An electron in a hard sphere with a cubic field and a magnetic field

In atomic units and without spin, H = ½(p + A)² + 10(x⁴ + y⁴ + z⁴ − 3x²y² − 3y²z² − 3z²x²), with A = 5(−y, x, 0), in the continuum ball r < 1, with ψ = 0 at its wall. Enclose E, the lowest level with L_z ≡ 0 mod 4 and even parity in z. Levels are counted within that sector.

Bounds are rounded outwards (lower ones and floors down, upper ones up). Gaps come from the printed numbers.

Split off U = 10(x⁴ + y⁴ + z⁴ − 3x²y² − 3y²z² − 3z²x²) + 12.5(x² + y²), which is at least −20/3 in the ball. The rest, including 5L_z, separates, and local energies bound its first levels:
level | orbital (m) | at least | with U = −20/3
1 | 1s | 4.93 | −1.74
2 | 5g (−4) | 13.47 | 6.80
3 | 3d (0) | 16.60 | 9.93
4 | 2s | 19.73 | 13.06
5 | 5g (0) | 33.47 | 26.80

Try f = (1 − r)Y(0, 0), where Y(ℓ, m) are normalized spherical harmonics with Condon–Shortley signs.
  (x⁴ + y⁴ + z⁴ − 3x²y² − 3y²z² − 3z²x²)Y(0, 0) = r⁴[(√70/42)Y(4, 4) + (1/3)Y(4, 0) + (√70/42)Y(4, −4)], and ⟨r⁴⟩ = 5/42.
  (x² + y²)Y(0, 0) = r²[(2/3)Y(0, 0) − (2√5/15)Y(2, 0)], and ⟨r²⟩ = 2/7.
With ⟨½p²⟩ = 5, E ≤ 5 + 50/21 ≤ 7.39, and the variance is 11.11. Temple's bound E ≥ ⟨H⟩ − variance/(ρ − ⟨H⟩) needs a floor ρ under level 2 but above ⟨H⟩, and 6.80 is too low.

To raise it, replace U by sU − (20/3)(1 − s), so that every level rises with s. A floor ρ for one level then stays valid at larger s. There, each negative root of (H − ρ)v = μ(H − ρ)²v in a basis gives a floor ρ + 1/μ for one of the levels below (Lehmann). With 144 polynomials, and each s chosen beforehand from their Ritz values:
s | floor used | new floors, from level 1 | seconds, given the matrices
1 | 26.80 for level 5 | 7.03, 19.21, 19.64, 22.84 | 0.007
With ρ = 19.21 as the floor for level 2, the single function f gives E ≥ 7.381 − 11.11/11.83 ≥ 6.44.

Lehmann's lower bound is Temple's for the best mixture. Here it and Ritz's upper bound use polynomials in r, x, y and z that vanish at the wall, and Δ ≈ 12.2 is the distance to level 2.
degree | functions | Lehmann from 19.21 | Ritz | gap/Δ | seconds, given the matrices
1 | 1 | 6.44 | 7.39 | 0.078 | 0.003
2 | 2 | 6.50 | 7.24 | 0.061 | 0.003
3 | 4 | 6.94 | 7.07 | 0.011 | 0.003
4 | 6 | 7.012 | 7.044 | 0.0026 | 0.003
5 | 11 | 7.021 | 7.034 | 0.0011 | 0.003
7 | 24 | 7.02966 | 7.03016 | 4.1e-5 | 0.003
9 | 45 | 7.030073 | 7.030087 | 1.1e-6 | 0.006
11 | 76 | 7.03008256 | 7.03008320 | 5.2e-8 | 0.008
The first floor, 6.80, is below E itself.

The best function has ⟨x⁴ + y⁴ + z⁴ − 3x²y² − 3y²z² − 3z²x²⟩ ≈ −0.00234 (f has 0) and ⟨x² + y²⟩ ≈ 0.152 (f has 0.190), and its largest weights are 0.99186 on Y(0, 0), 0.00751 on Y(2, 0), 4.2e-4 on Y(4, −4), 1.8e-4 on Y(4, 0) and 2.4e-5 on Y(4, 4) (uncertified).

Scaling the applied fields:
factor | steps in s | level 2's floor before | after | lower | upper
0.1 | 0 | 15.93 | 15.93 | 4.9581 | 4.9582
0.3 | 1 | 14.60 | 17.02 | 5.1427 | 5.1428
0.7 | 1 | 11.93 | 18.19 | 6.0171 | 6.0172
1 | 1 | 6.80 | 19.21 | 7.0300 | 7.0301
1.3 | 3 | −1.20 | 17.38 | 8.2552 | 8.2553